Ising model on the tetragonal lattice of chains, with J₁, J₂, J₃, J₄ and J₅′

The infinite tetragonal lattice of chains consists of the integer points (x, y, z), with metric R² = 3x² + 3y² + z². Each site has a spin σ = ±1, and H = Σ J σᵢσⱼ, counting each pair once, with couplings labelled by symmetry class.

class | R² | example | pairs per site
1 | 1 | (0,0,0) to (0,0,1) | 1
2 | 3 | (0,0,0) to (1,0,0) | 2
3 | 4 | (0,0,0) to (1,0,1), Δz = ±1 | 4
4 | 6 | (0,0,0) to (1,1,0) | 2
5′ | 7 | (0,0,0) to (1,1,1), Δz = ±1 | 4

Bound the ground-state energy per site, E₀, for (J₁, J₂, J₃, J₄, J₅′) = (4, −1, 1, 1, −1), (−5, −1, 1, 1, 1) and (−3, 1, 1, 1, −1).

With spatial averages C = ⟨σᵢσⱼ⟩, the energy per site is E = J₁C₁ + 2J₂C₂ + 4J₃C₃ + 2J₄C₄ + 4J₅′C₅′. An inequality that holds in every state of a small cluster can be averaged over all the cluster's symmetry images. That makes it a linear constraint on these moments in any configuration, periodic or not. Below, a, b, c, … are the values on a cluster's sites, in order, and brackets give the classes of their pairs. Each step adds a constraint that the last optimum violates, and minimizes E again. The steps were picked from a wider search, with the final certificate known.

For (4, −1, 1, 1, −1), E = 4C₁ − 2C₂ + 4C₃ + 2C₄ − 4C₅′. Term by term, E ≥ −16 at the moments (C₁, C₂, C₃, C₄, C₅′) = (−1, 1, −1, −1, 1).
On the right triangle a (0,0,0), b (0,1,0), c (1,0,1) [ab in class 2; ac in 3; bc in 5′], ⟨(a−b+c)²⟩ = 3 − 2C₂ + 2C₃ − 2C₅′ ≥ 1, as the sum is odd, so L₁ = 1 − C₂ + C₃ − C₅′ ≥ 0. It was −2 at the last optimum; now linear programming gives E ≥ −12 at (−1, −1, −1, −1, 1).
On the right triangle a (0,0,0), b (1,0,0), c (0,1,0) [ab, ac in 2; bc in 4], (a+b+c)² ≥ 1 gives L₂ = 1 + 2C₂ + C₄ ≥ 0. It was −2; now E ≥ −10 at (−1, 0, −1, −1, 0).
The certificate is E + 10 = 4L₁ + L₂ + 4(1 + C₁) + (1 + C₄), in which no term is negative. From above, a search of periodic cells suggests σ = −1 only where y + z ≡ 0 mod 2 (2-site cell). Per cell 2 of 2, 2 of 4, 4 of 8, 4 of 4 and 0 of 8 pairs are antiparallel, and the moments are (−1, 0, 0, −1, 1), so E₀ = −10.
Relative to the ordering energy (a uniformly random configuration’s energy minus this one’s), 10, the gap went 60%, 20%, 0, and dropping one constraint reopens it to 60% (L₁) or 20% (L₂). The simpler choice of σ = +1 everywhere has moments (1, 1, 1, 1, 1), so the certificate's nonzero terms are L₂ = 4, 1 + C₁ = 2 and 1 + C₄ = 2, and it lies 4 + 4·2 + 2 = 14 above the lower bound.

For (−5, −1, 1, 1, 1), E = −5C₁ − 2C₂ + 4C₃ + 2C₄ + 4C₅′. With L₁ and L₂, E ≥ −17 at (1, 1, −1, −1, −1).
On (0,0,0), (1,0,0), (0,0,1) [ac in 1; ab in 2; bc in 3], (b+c−a)² ≥ 1 gives L₃ = 1 − C₁ − C₂ + C₃ ≥ 0. It was −2; now E ≥ −11 at (1, 0, 0, −1, −1).
The certificate is E + 11 = L₂ + 4L₃ + (1 − C₁) + (1 + C₄) + 4(1 + C₅′). Take σ = −1 only where y ≡ 0 mod 2 (2-site cell). Per cell 0 of 2, 2 of 4, 4 of 8, 4 of 4 and 8 of 8 pairs are antiparallel, which matches the optimum, so E₀ = −11.
Relative to the ordering energy, 11, the gap went 55%, 0, and dropping one constraint reopens it to 18% (L₂) or 55% (L₃). For general couplings the multipliers are J₂ + 2J₃ on L₂, 4J₃ on L₃, −J₁ − 4J₃ on (1 − C₁), 2J₄ − J₂ − 2J₃ on (1 + C₄) and 4J₅′ on (1 + C₅′). Varying J₄ alone, the proof holds for J₄ ≥ 1/2.

For (−3, 1, 1, 1, −1), E = −3C₁ + 2C₂ + 4C₃ + 2C₄ − 4C₅′. With L₁ to L₃, E ≥ −11 at (1, −1, −1, 1, 1).
The certificate is E + 11 = 2L₁ + 2L₂ + 3(1 − C₁) + 2(1 + C₃) + 2(1 − C₅′). Take σ = −1 only where x + y ≡ 0 mod 2 (2-site cell). Per cell 0 of 2, 4 of 4, 8 of 8, 0 of 4 and 0 of 8 pairs are antiparallel, which matches the optimum, so E₀ = −11.
Relative to the ordering energy, 11, dropping one constraint reopens the gap to 36% (L₂). Dropping just L₁ costs nothing. For general couplings the multipliers are 4J₄ − 2J₂ on L₁, 2J₄ on L₂, −J₁ on (1 − C₁), 2J₂ + 4J₃ − 4J₄ on (1 + C₃) and 2J₂ − 4J₄ − 4J₅′ on (1 − C₅′). Varying J₂ alone, the proof holds for 0 ≤ J₂ ≤ 2.

The searches whose results were kept took under 0.01 s, with candidate clusters and inequalities already listed.